Frustrating spins 1/2 on a doubly bridged pair of triangles

All 6 sites have spin s = 1/2. H = Σ J Sᵢ·Sⱼ over 8 bonds:
J = 1 on 1–3, 2–3, 2–5, 3–4, 4–5, 5–6
J = x on 1–2, 4–6
As x rises from 0, bound the first point x* at which the ground state's total spin changes.

Bounds are rounded outwards (lower ones down, upper ones up), and the intercepts and slopes of the states' lines are rounded up. Percentages come from the printed bounds.

Write H = A + xB. For x ≤ 0, Lieb–Mattis applies to the sublattices {1,2,4,6} and {3,5}, of spins 4×1/2 = 2 and 2×1/2 = 1, so S = 1. Let E be the lowest energy with S = 1, and F that of the other 3 sectors. Certified diagonalization (<0.1 s) gives, at x = 0:
S | multiplets | energy ≥ | slope ⟨B⟩ ≤
0 | 5 | −2.119 | −0.052
1 | 9 | −2.452 | 0.450
2 | 5 | −0.867 | 0.434
3 | 1 | 1.499 | 0.501

Split B into solvable pieces:
  S₁·S₂ ≥ −(1/2)×(1/2 + 1) = −0.75; likewise S₄·S₆
So B ≥ −2×0.75 = −1.5. By Weyl, F ≥ −2.119 − 1.5x while E's state at x = 0 gives E ≤ −2.451 + 0.45x, so x* ≥ 0.332/1.95 ≥ 0.170.

E and F are concave, so they lie above their chords and below their states' lines ⟨A⟩ + x⟨B⟩. The spin holds while one of E's lines is under F's chords, and has changed once one of F's lines is under E's chords. A coarse scan first finds the spin changed at x = 0.5, so start there.
x = 0.5: E ≥ −2.237 with line −2.434 + 0.395x, and F ≥ −2.251 (S = 0) with line −2.029 − 0.441x.
  −2.434 + 0.395x minus F's chord is −0.315 at 0 and 0.0145 at 0.5, so x* ≥ 0.5×0.315/0.3295 ≥ 0.4779.
  −2.029 − 0.441x minus E's chord is 0.423 at 0 and −0.0125 at 0.5, so x* ≤ 0.5×0.423/0.4355 ≤ 0.4857.
x = 0.48: E ≥ −2.2449 with line −2.4365 + 0.3993x, and F ≥ −2.2413 (S = 0) with line −2.035 − 0.4297x.
  [0, 0.48] is safe: at worst, at 0.48, −2.244 < −2.242.
  −2.4365 + 0.3993x minus F's chord is −0.003536 at 0.48 and 0.01415 at 0.5, so x* ≥ 0.48 + 0.02×0.003536/0.017686 ≥ 0.4839.
  −2.035 − 0.4297x minus E's chord is 0.003644 at 0.48 and −0.01285 at 0.5, so x* ≤ 0.48 + 0.02×0.003644/0.016494 ≤ 0.4845.

So 0.4839 ≤ x* ≤ 0.4845. The width is 0.12% of the lower end, and Weyl's bound reached 35% of that end. To first order in x, S = 0 would cross at (−2.119 + 2.452)/(0.45 + 0.052) ≈ 0.663. Classical spins start to cant near 0.500. Further diagonalization finds a ground state with S = 0 at x = 0.486, 0.5, 1, 1.5, 2, 3, 5 and 10.